Stark shift of trifluoromethyl isothiocyanate at 1 kV/cm

Treat trifluoromethyl isothiocyanate (SMILES FC(F)(F)N=C=S) as a rigid rotor with principal axes a, b and c, ignoring nuclear spin. Its calculated dipole (B3LYP/def2-SVPD) is 1.13 D along the a axis. With no angular momentum about the field, a state is a function of the field's direction n = (x, y, z) in the frame (a, b, c). In GHz, with its rounded rotational constants, a coupling of 0.5034 per D·kV/cm and L = −i n×∇ on the unit sphere,

H = 5.645 L_x² + 1.042 L_y² + 1.041 L_z² − 0.569x.

Bound its lowest eigenvalue E, and how well 1 kV/cm orients the dipole. All claims are about this model, not about experiment.

Bounds, including derived ones and any figure marked "at least", are rounded outwards (lower ones down, upper ones up). Gaps and percentages come from the printed bounds.

The field term alone gives E ≥ −0.569. To use the kinetic energy, take Barta's bound E ≥ min Hψ/ψ with ψ = exp(k·n). The linear part of this local energy is (2.083k_x − 0.569)x, when k_y = k_z = 0, and the rest is −5.645(n×k)_x² − 1.042(n×k)_y² − 1.041(n×k)_z². Cancelling the linear part, with k ≈ (0.273, 0, 0), proves E ≥ −0.0778. The better choice k = (0.26, 0, 0) has

Hψ/ψ ≈ −0.02742x − 0.07037y² − 0.07044z².

Add 0.0705(x² + y² + z² − 1), which is zero, and complete the squares:

0.0705(x − 0.1945)² + 0.0001284y² + 6.08×10⁻⁵ z² − 0.07317.

Done in exact fractions, this gives E ≥ −0.0732.

From above, k = (0.27, 0, 0) has |⟨n⟩| = coth 2|k| − 1/(2|k|) = 0.1765952, with |k| = 0.2700000, and energy (0.1765952/0.2700000)(1.0415·0.27² − 0.569·0.27). Hence E ≤ −0.050823.

For a convergent ladder, keep the spherical harmonics up to J, and within the rest replace the field term by its minimum, −0.569. That lowers H and leaves only shell J + 1 coupled; higher shells lie above 1.041(J + 2)(J + 3) − 0.569. At J = 0 the coupled levels solve E = −0.569²/[3(1.5140 − E)], the rest of shell 1 lies at 6.1170 and 6.1180, and the bound is the least of all these.

J | lower | Ritz (upper) | gap/|E| | time
0 | −0.069 | 0 | 136% | 5 ms
1 | −0.05094 | −0.05058 | 0.71% | 4 ms
2 | −0.05090145 | −0.05090109 | 0.00071% | 7 ms
3 | −0.050901434 | −0.050901433 | 2.0×10⁻⁶% | 6 ms

So the exponentials miss E by 44% from below and 0.15% from above, and the ladder passes them at J = 0 and J = 2. Second-order perturbation theory, −(0.569²/2.083)/3 = −0.051810, is too low by at least 0.00090. Harmonic libration about the field, with quanta 1.088 and 1.089, gives half their sum less 0.569, or 0.5195, too high by at least 0.57.

E is concave in the field, and its slope against the relative field is −0.569⟨cos⟩, for the angle between dipole and field. At 0.99 and 1.01 kV/cm it is at least −0.0499056 and −0.0519067, against at most −0.0509014 midway. So (−0.0499056 + 0.0509014)/0.01 ≤ 0.569⟨cos⟩ ≤ (−0.0509014 + 0.0519067)/0.01, and for trifluoromethyl isothiocyanate ⟨cos⟩ lies in [0.1750, 0.1767]. The next eigenvalue of this H, 2.083 above E without a field, lies in [2.113155, 2.113156] by the last row's matrices, which is 2.16405 to 2.16406 above it.

Gaps and ratios use the printed bounds unless stated. Intermediate decimals and uncertified values are each rounded from full precision, but the libration estimate uses the printed ones. The comparisons with E use the table's best bounds, which are tighter than the worked exponentials'.